Eleven impenetrable particles of unequal masses

Point particles of masses 1, 2, 6, 1, 1, 6, 1, 6, 1, 2 and 6 keep that order in a hard box of length 1. H = −Σ(1/mᵢ)∂ᵢ², and ψ vanishes at every contact, so this is a billiard in an 11-simplex. Bound its ground energy E, in units of π².

Bounds are rounded outwards (lower ones down, upper ones up). Percentages come from the printed bounds.

Equal masses m are free fermions with E = 506/m, and adding mass lowers E, so 253/3 ≤ E ≤ 506.

Let s₀, …, s₁₁ be the gaps. Their product φ is positive, and its local energy Hφ/φ, whose minimum is a lower bound (Barta), is 2/(s₀s₁) + 1/(s₁s₂) + 1/(3s₂s₃) + 2/(s₃s₄) + 2/(s₄s₅) + 1/(3s₅s₆) + 2/(s₆s₇) + 1/(3s₇s₈) + 2/(s₈s₉) + 1/(s₉s₁₀) + 1/(3s₁₀s₁₁). Apply AM–GM with the weights (8, 4, 2, 6, 7, 2, 8, 1, 7, 4, 4)/53. The resulting monomial is least at s = (8, 12, 6, 8, 13, 9, 10, 9, 8, 11, 8, 4)/106, so π²E ≥ 8×53³/(4⁴·6¹³·7¹⁴·8⁵⁶·9¹⁸·10¹⁰·11¹¹·12¹⁶·13¹³·24⁴)^(1/53), or E ≥ 172.1.

Dropping the kinetic energy of every (k + 1)-th particle turns it into a wall that may stand anywhere. A block between walls costs e/length², and by Hölder the blocks together cost at least (Σ∛e)³. Unequal blocks are triangles and tetrahedra, certified by finite elements. Their e and all cube roots are rounded down.

k | frozen particles | blocks' masses and e | cost
1 | 1, 3, 5, 7, 9, 11 | (2) 1/2; (1) 1; (6) 1/6; (6) 1/6; (2) 1/2 | (0.793 + 1 + 0.550 + 0.550 + 0.793)³ ≥ 50.08
1 | 2, 4, 6, 8, 10 | (1) 1; (6) 1/6; (1) 1; (1) 1; (1) 1; (6) 1/6 | (1 + 0.550 + 1 + 1 + 1 + 0.550)³ ≥ 132.6
2 | 1, 4, 7, 10 | (2, 6) 1.555; (1, 6) 2.475; (6, 1) 2.475; (6) 1/6 | (1.158 + 1.352 + 1.352 + 0.550)³ ≥ 85.88
2 | 2, 5, 8, 11 | (1) 1; (6, 1) 2.475; (6, 1) 2.475; (1, 2) 3.643 | (1 + 1.352 + 1.352 + 1.538)³ ≥ 144.0
2 | 3, 6, 9 | (1, 2) 3.643; (1, 1) 5; (1, 6) 2.475; (2, 6) 1.555 | (1.538 + 1.709 + 1.352 + 1.158)³ ≥ 190.8
3 | 1, 5, 9 | (2, 6, 1) 7.398; (6, 1, 6) 4.941; (2, 6) 1.555 | (1.948 + 1.703 + 1.158)³ ≥ 111.2
3 | 2, 6, 10 | (1) 1; (6, 1, 1) 8.718; (1, 6, 1) 9.806; (6) 1/6 | (1 + 2.058 + 2.140 + 0.550)³ ≥ 189.9
3 | 3, 7, 11 | (1, 2) 3.643; (1, 1, 6) 8.718; (6, 1, 2) 6.729 | (1.538 + 2.058 + 1.887)³ ≥ 164.8
3 | 4, 8 | (1, 2, 6) 6.832; (1, 6, 1) 9.806; (1, 2, 6) 6.832 | (1.897 + 2.140 + 1.897)³ ≥ 208.9

Each particle moves in k of its k + 1 rows, so E ≥ 50.08 + 132.6 ≥ 182.6, E ≥ (85.88 + 144.0 + 190.8)/2 ≥ 210.3 and E ≥ (111.2 + 189.9 + 164.8 + 208.9)/3 ≥ 224.9. From above, try Πsᵃ, with a power a for each gap.

gap | adjacent Σ1/m | a | Σ(1/m)/(2a − 1) | mean s
s₀ | 1 | 3/2 | 1/2 | 4/47.5 = 0.084
s₁ | 1 + 1/2 = 3/2 | 7/4 | 3/5 | 4.5/47.5 = 0.095
s₂ | 1/2 + 1/6 = 2/3 | 5/4 | 4/9 | 3.5/47.5 = 0.074
s₃ | 1/6 + 1 = 7/6 | 3/2 | 7/12 | 4/47.5 = 0.084
s₄ | 1 + 1 = 2 | 7/4 | 4/5 | 4.5/47.5 = 0.095
s₅ | 1 + 1/6 = 7/6 | 3/2 | 7/12 | 4/47.5 = 0.084
s₆ | 1/6 + 1 = 7/6 | 3/2 | 7/12 | 4/47.5 = 0.084
s₇ | 1 + 1/6 = 7/6 | 3/2 | 7/12 | 4/47.5 = 0.084
s₈ | 1/6 + 1 = 7/6 | 3/2 | 7/12 | 4/47.5 = 0.084
s₉ | 1 + 1/2 = 3/2 | 7/4 | 3/5 | 4.5/47.5 = 0.095
s₁₀ | 1/2 + 1/6 = 2/3 | 5/4 | 4/9 | 3.5/47.5 = 0.074
s₁₁ | 1/6 | 1 | 1/6 | 3/47.5 = 0.063

With Σ(2a + 1) = 47.5 and the fourth column's sum, Dirichlet's integral gives π²E ≤ 46.5×45.5×(233/36)/4. A polynomial factor improves on it:

degree | terms | E ≤ | excess over 224.9 | time
0 | 1 | 346.9 | 54% | 9 ms
1 | 12 | 339.9 | 51% | 10 ms
2 | 78 | 313.7 | 39% | 30 ms
3 | 364 | 305.4 | 36% | 0.4 s

So 224.9 ≤ E ≤ 305.4, where the lower bound is that of k = 3. The last trial state has the mean gaps (0.082, 0.094, 0.072, 0.087, 0.104, 0.087, 0.086, 0.086, 0.086, 0.095, 0.072, 0.049).